Boundary terms in a cluster bound for the ionic Hubbard model on a chain with triangles, four-rings and three sites per cell at n = 1

Spin-½ electrons move on an infinite one-dimensional lattice with sites A, B and C in each cell. Each cell's bonds, with the far end's cell offset in brackets, are of four types:
  α: A–B
  β: B–C, A–C(1)
  γ: A–B(1)
  δ: B–A(1)
Coordination numbers are 4 for A and B, and 2 for C.

  H = −Σ_bonds t T_ij + Σ_sites [U d_i + ε n_i],

with T_ij = Σ_σ (c†_iσ c_jσ + h.c.), n_i = n_i↑ + n_i↓ and d_i = n_i↑ n_i↓. Here t = 1 and U = 4; ε = −3 on A and B; ε = 3 on C. There is n = 1 electron per site, and e is the ground-state energy per site.

Take the clusters I = A0 B0 B1 C1 and II = A0 B1 C1 A2, with sites numbered 1 to 4 in that order. Sites are named by position, so B1 is site B of cell 1. Which equalities between the means of equivalent operators raise their lower bound on e most, starting from equal weights?

Bounds are rounded outwards (lower ones down, upper ones up). Gaps and percentages come from the printed numbers.

Averaging a ground state over the lattice's symmetries keeps its energy and gives equivalent terms equal means. The equivalent sites are A ~ B. So if a cluster operator h has the same total coefficient, for each type of term, as one cell of H − μ Σ n_i, then 3e − 3μ = ⟨h⟩, which is at least the lowest level λ of h over all sectors of particle number and Sᶻ. Each bound has its own best μ, and a cluster's means refer to a mixture of the lowest states of h with the right density. Cluster I has the bonds α 12, β 14 34, γ 13. Cluster II has the bonds β 13 23, γ 12, δ 24. Equal weights on all their symmetric copies give
  h on I = −T_12 − 0.5(T_13 + T_14 + T_34) + (4/3)(d_1 + d_2 + d_3) + 2 d_4 − (n_1 + n_2 + n_3) + 1.5 n_4 − μ[(1/3)(n_1 + n_2 + n_3) + 0.5 n_4],
  h on II = −0.5(T_12 + T_13 + T_23) − T_24 + (4/3)(d_1 + d_2 + d_4) + 2 d_3 − (n_1 + n_2 + n_4) + 1.5 n_3 − μ[(1/3)(n_1 + n_2 + n_4) + 0.5 n_3],
and, adding the two λ, e ≥ −3.0223 at μ ≈ 2.85. The largest sector has 36 states. Some of the means that should agree are (uncertified)
  d_1 in I 0.314, d_2 in I 0.404, d_3 in I 0.550, d_1 in II 0.550, d_2 in II 0.314, d_4 in II 0.404;
  n_1 in I 1.195, n_2 in I 1.341, n_3 in I 1.527, n_1 in II 1.527, n_2 in II 1.195, n_4 in II 1.341;
  T_14 in I 0.671, T_34 in I 1.118, T_13 in II 1.118, T_23 in II 0.671.

Upper bounds come from trial states. Uncorrelated sites, filled at random so as to minimize just the on-site terms, have energy −5/3. A Hartree–Fock state in a quadrupled cell (local spins up to 0.13, hardly any net spin) gives e ≤ −2.5297. Matrix-product states of bond dimension 16, 40 and 100 give e ≤ −2.5718, −2.5875 and −2.5927. A gap is the distance from a lower bound to −2.5927, relative to the energy −5/3 + 2.5927 ≈ 0.9260 gained over the uncorrelated sites.

If operators F and G are equivalent in the lattice, a multiple of F − G may be added to h, and the best one forces ⟨F⟩ = ⟨G⟩. We write S_i for the spin at i, X_ij = Σ_σ (c†_iσ c_jσ + h.c.) n_i,−σ, Y_ij = Σ_σ (c†_iσ c_jσ + h.c.)(n_i,−σ − n_j,−σ)² and S_ij = ½ c†_i σ c_j + h.c. (σ being the Pauli matrices). For the five types of operator whose means disagree most, among simple ones on up to three orbitals, imposing just the most violated relation gives
  Y_34 in I − Y_14 in I, with mean 0.558: e ≥ −3.0136;
  X_13 in II − X_14 in I, with mean 0.518: e ≥ −3.0016;
  T_34 in I − T_14 in I, with mean 0.447: e ≥ −3.0185;
  n_2 T_13 in II − n_3 T_14 in I, with mean 0.371: e ≥ −3.0223;
  n_1 in II − n_1 in I, with mean 0.332: e ≥ −3.0184.
Each step below makes such trials and keeps the best, reoptimizing all coefficients. An arrow is a translation, and ~ another symmetry.
step | F | G | their sites | ⟨F⟩, ⟨G⟩ before | both after | lower bound | its rise as a share of the starting gap
1 | X_13 in II | X_14 in I | A0 C1 → A0 C1 | 0.933, 0.415 | 0.677 | −3.0016 | 4.8%
2 | X_34 in I | X_23 in II | B1 C1 → B1 C1 | 0.835, 0.343 | 0.586 | −2.9775 | 5.6%
3 | X_31 in I | X_13 in I | B1 A0 ~ A0 B1 | 0.673, 0.510 | 0.500 | −2.9663 | 2.6%
4 | n_3 in I | n_2 in II | B1 → B1 | 1.534, 1.203 | 1.296 | −2.9653 | 0.2%
5 | n_1 in II | n_1 in I | A0 → A0 | 1.584, 1.253 | 1.350 | −2.9533 | 2.8%
6 | X_12 in II | X_21 in II | A0 B1 ~ B1 A0 | 0.639, 0.539 | 0.573 | −2.9488 | 1.0%
7 | X_42 in II | X_24 in II | A2 B1 ~ B1 A2 | 0.901, 0.823 | 0.868 | −2.9469 | 0.4%
8 | X_21 in I | X_12 in I | B0 A0 ~ A0 B0 | 0.895, 0.819 | 0.863 | −2.9449 | 0.5%
9 | S_2·S_13 in II | S_1·S_23 in II | B1 A0 C1 ~ A0 B1 C1 | −0.149, −0.174 | −0.161 | −2.9445 | 0.1%

At step 2 the largest mismatch, 0.743 between n_3 T_14 in I and n_1 T_23 in II, would have gained 0.0059, against 0.0241 for the one kept. Steps 1, 2, 3, 6, 7, 8 and 9 bring in operators that h did not contain. Rounded to three decimals, the final certificate, at μ = 2.622, adds to h
  0.224(X_13 in II − X_14 in I) + 0.227(X_34 in I − X_23 in II) + 0.24(X_31 in I − X_13 in I) + 0.141(n_3 in I − n_2 in II) + 0.167(n_1 in II − n_1 in I) + 0.26(X_12 in II − X_21 in II) + 0.142(X_42 in II − X_24 in II) + 0.136(X_21 in I − X_12 in I) + 0.093(S_2·S_13 in II − S_1·S_23 in II).
With 0, 1, 2, … electrons the lowest levels are about 0.00, −3.15, −6.07, −7.63, −8.384, −8.384, −8.26, −7.30, −4.92 on I; 0.00, −3.13, −6.06, −7.59, −8.316, −8.316, −8.17, −7.20, −4.81 on II. The proved minima give e ≥ [−8.3840 − 8.3156 + 2.622 × 3]/3 ≥ −2.9446. A separate certificate, not shown, has less rounded coefficients, and its own minima over all particle numbers give −2.9445.

Optimizing the weights of H's terms imposes 16 relations and gives −2.9436. Whole families, with P_ij = c†_i↑ c†_i↓ c_j↓ c_j↑ + h.c. and R_kij = c†_k↑ c†_k↓ (c_i↓ c_j↑ + c_j↓ c_i↑) + h.c., add to that:
family | more relations | lower bound | share of that gap closed
+ X_ij | 11 | −2.9432 | 0.1%
+ n_i d_j | 11 | −2.9432 | 0.1%
+ S_k·S_ij | 4 | −2.9433 | 0.1%
+ n_k T_ij | 4 | −2.9434 | 0.1%
+ d_k T_ij | 4 | −2.9434 | 0.1%
+ the families on up to two orbitals together | 42 | −2.9431 | 0.1%
+ the families on up to three orbitals together | 67 | −2.9430 | 0.2%
The single families' largest mismatches at the optimized weights are X_31 in I 0.576 against X_21 in II 0.570; n_3 d_2 in II 0.055 against n_3 d_1 in II 0.051; S_3·S_14 in I −0.155 against S_1·S_34 in I −0.166; n_1 T_34 in I 1.047 against n_3 T_14 in I 1.036; d_1 T_34 in I 0.254 against d_3 T_14 in I 0.243.
The families n_i n_j, d_k S_i·S_j, S_i·S_j, P_ij, R_kij, Y_ij, d_i d_j, n_k n_i n_j and n_k S_i·S_j, with 33 relations in all, gain next to nothing alone and have no row. The last row took 0.4 s from a warm start, and the nine chosen relations reach 98% of its gain over their starting point.

The gap 0.3503 of the best bound splits among the terms of H by the difference of their uncertified means:
term | coefficient per site | mean in the bound | in the best trial state | part of the gap
d_i on A and B | 8/3 | 0.4182 | 0.4518 | 0.0896
n_i on A and B | −2 | 1.3585 | 1.4146 | −0.1122
d_i on C | 4/3 | 0.0075 | 0.0030 | −0.0060
n_i on C | 1 | 0.2830 | 0.1708 | −0.1122
T_ij on α bonds | −1/3 | 1.1873 | 0.8958 | 0.0972
T_ij on β bonds | −2/3 | 0.8770 | 0.7193 | 0.1051
T_ij on γ bonds | −1/3 | 0.7744 | 0.5378 | 0.0789
T_ij on δ bonds | −1/3 | 1.1873 | 0.5570 | 0.2101
These approximate parts add up to 0.3505.

Result: −2.9430 ≤ e ≤ −2.5927, a gap of 38%. The lower bound comes from adding the families on up to three orbitals together, by a separate certificate that is not shown. The best mean-field energy found, −2.5297, is too high by 0.0630 to 0.4133.